Where Temple's bound loses for ¹Σ⁺ and ³Π in Li₃H⁸⁺ (line with spacings R, 2R and R, R = 1 bohr)

Two electrons move in the continuum around fixed nuclei: Li(1), Li(2), H and Li(3) lie on a line in that order, with spacings R, 2R and R, where R = 1. In atomic units Ĥ = h₁ + h₂ + 1/r₁₂, with h = −∇²/2 − 3/r_Li(1) − 3/r_Li(2) − 1/r_H − 3/r_Li(3). Energies omit the nuclear repulsion, 3/1 + 9/1 + 3/2 + 3/3 + 9/3 + 9/4 = 19.75. The point group is C∞v, of whose rotations about the z axis only multiples of 45° are used to sort the states. In each of the sectors ¹Σ⁺ (totally symmetric) and ³Π (transforming like x), the levels are E₀ ≤ E₁ ≤ …, with each multiplet counted once. How is a trial function's residual spread over kinetic energy, and what does weighting it gain?

Bounds are rounded outwards (lower ones and ρ down, upper ones up), and gaps and percentages come from the printed numbers. Gaps, w and w·m are rounded up, and shares of ‖r‖² down.

Certified lower bounds on the levels of h include −9.511 (1σ), −7.625 (2σ), −7.352 (3σ), −4.758 (1π), −3.755 (2π) and −3.278 (3π). Their sums bound the levels of Ĥ, as the repulsion is positive. Bazley's projection, 1/r₁₂ ≥ (Q r₁₂ Q)⁻¹ with Q spanned by the pairs of 33 orbitals, restores part of it:

sector | some low configurations without repulsion | Bazley's E₀ ≥ | Bazley's E₁ ≥
¹Σ⁺ | (1σ)² −19.022, 1σ 2σ −17.136, 1σ 3σ −16.863 | −17.616 | −16.558
³Π | 1σ 1π −14.269, 1σ 2π −13.266, 1σ 3π −12.789 | −13.443 | −12.861

For a normalized ψ of K symmetrized correlated Gaussians, λ = ⟨Ĥ⟩ is an upper bound and r = (Ĥ − λ)ψ is the residual. If λ < ρ ≤ E₁, then (Ĥ − E₀)(Ĥ − ρ) ≥ 0, which gives Temple's E₀ ≥ λ − ‖r‖²/(ρ − λ). Even with half its kinetic energy, h is certified to stay above −17. So with T the electrons' kinetic energy and any s > 0, Ĥ + c ≥ (T + s)/2 for c = 34 + s/2. Dividing the product by Ĥ + c discounts the residual's short wavelengths, and gives the weighted bound E₀ ≥ λ − μ(ρ + c)/(ρ − λ) for a certified μ ≥ 2⟨r|(T + s)⁻¹|r⟩. Both norms are rounded up far enough to cover the rounding of λ.

Both norms come from m(t) = ⟨r|exp(−tT)|r⟩, in which kinetic energies above about 1/t are damped: ‖r‖² = m(0), and μ must be at least 2∫exp(−st)m(t)dt over t > 0. That integrand is convex, so trapezoids overestimate it, and any μ ≥ Σ w·m will do. The weight w is exp(−st) times the lengths of the intervals beside t, with 2/s for the unbounded one. Each sector's first table has m for several bases, and that sum for the largest, all rounded up. Its second compares some smaller bases' gaps with their error, estimated by the height δ of their λ above the best one.

¹Σ⁺ has ρ = −16.558, s = 5 and c = 36.5:

t | m, K = 16 | m, K = 64 | m, K = 256 | w | w·m
0 | 17.2 | 3.62 | 0.522 | 1.00×10⁻⁶ | 5.22×10⁻⁷
1×10⁻⁶ | not computed | not computed | 0.0409 | 5.00×10⁻⁶ | 2.05×10⁻⁷
5×10⁻⁶ | not computed | not computed | 0.0132 | 1.90×10⁻⁵ | 2.51×10⁻⁷
2×10⁻⁵ | not computed | 0.547 | 0.00447 | 9.50×10⁻⁵ | 4.25×10⁻⁷
0.0001 | 7.82 | 0.155 | 0.00137 | 0.000480 | 6.58×10⁻⁷
0.0005 | 3.16 | 0.0477 | 0.000452 | 0.00190 | 8.59×10⁻⁷
0.002 | 1.15 | 0.0153 | 0.000158 | 0.00941 | 1.49×10⁻⁶
0.01 | 0.249 | 0.00350 | 3.58×10⁻⁵ | 0.0457 | 1.64×10⁻⁶
0.05 | 0.0402 | 0.000534 | 4.00×10⁻⁶ | 0.148 | 5.92×10⁻⁷
0.2 | 0.00575 | 6.20×10⁻⁵ | 3.92×10⁻⁷ | 0.203 | 7.96×10⁻⁸

The sum is at most 6.73×10⁻⁶. With μ = 6.75×10⁻⁶ and λ = −17.508524 the gap is 6.75×10⁻⁶·19.942/0.950524 ≤ 0.000142, against Temple's 0.522/0.950524 ≤ 0.550. So E₀ ∈ [−17.508666, −17.508524].

K | λ | δ | ‖r‖² | μ | Temple gap/δ | weighted gap/δ
2 | −16.756 | 0.753 | 46.3 | 1.34 | 311 | 179
4 | −17.231 | 0.278 | 39.1 | 0.481 | 209 | 51
8 | −17.429 | 0.0795 | 28.3 | 0.172 | 409 | 50
16 | −17.491 | 0.0175 | 17.2 | 0.0408 | 1053 | 50

³Π has ρ = −12.861, s = 10 and c = 39 (its Gaussians also reach ³Φ, which Bazley's bound puts above −11.891):

t | m, K = 16 | m, K = 64 | m, K = 256 | w | w·m
0 | 9.85 | 2.74 | 0.469 | 2.00×10⁻⁵ | 9.38×10⁻⁶
2×10⁻⁵ | not computed | 0.783 | 0.0187 | 0.000100 | 1.87×10⁻⁶
0.0001 | 4.88 | 0.281 | 0.00775 | 0.000480 | 3.72×10⁻⁶
0.0005 | 1.95 | 0.103 | 0.00336 | 0.00190 | 6.39×10⁻⁶
0.002 | 0.615 | 0.0356 | 0.00154 | 0.00932 | 1.44×10⁻⁵
0.01 | 0.203 | 0.0107 | 0.000481 | 0.0435 | 2.10×10⁻⁵
0.05 | 0.0482 | 0.00206 | 9.20×10⁻⁵ | 0.116 | 1.07×10⁻⁵
0.2 | 0.00708 | 0.000231 | 1.23×10⁻⁵ | 0.0474 | 5.84×10⁻⁷

The sum is at most 6.81×10⁻⁵. With μ = 6.81×10⁻⁵ and λ = −13.40235 the gap is 6.81×10⁻⁵·26.139/0.54135 ≤ 0.00329, against Temple's 0.469/0.54135 ≤ 0.867. So E₀ ∈ [−13.40564, −13.40235].

K | λ | δ | ‖r‖² | μ | Temple gap/δ | weighted gap/δ
4 | −13.215 | 0.187 | 21.2 | 0.238 | 320 | 94
8 | −13.331 | 0.0714 | 13.1 | 0.0727 | 390 | 57
16 | −13.382 | 0.0204 | 9.85 | 0.0275 | 927 | 68

At most 2.72 m(t) of ‖r‖² can lie at kinetic energies T < 1/t, so the rest lies higher. That share is shown for the largest basis, using a lower bound on its ‖r‖². The table also gives the factors by which the error and the two norms fall as K grows, and the enclosure's width relative to the ionization energy (the ion's ground energy, from a separate trial function, less this level's upper bound: −9.496 + 17.508 = 8.012 for ¹Σ⁺, −9.496 + 13.402 = 3.906 for ³Π).

sector | share of ‖r‖² | K | δ falls by | μ by | ‖r‖² by | width | seconds for the largest basis
¹Σ⁺ | 1 − 2.72·0.0409/0.521 ≥ 78% at T > 1000000 | 4 → 16 | 16 | 12 | 2.3 | 0.0018% | 28
³Π | 1 − 2.72·0.0187/0.467 ≥ 89% at T > 50000 | 4 → 16 | 9.2 | 8.7 | 2.2 | 0.084% | 52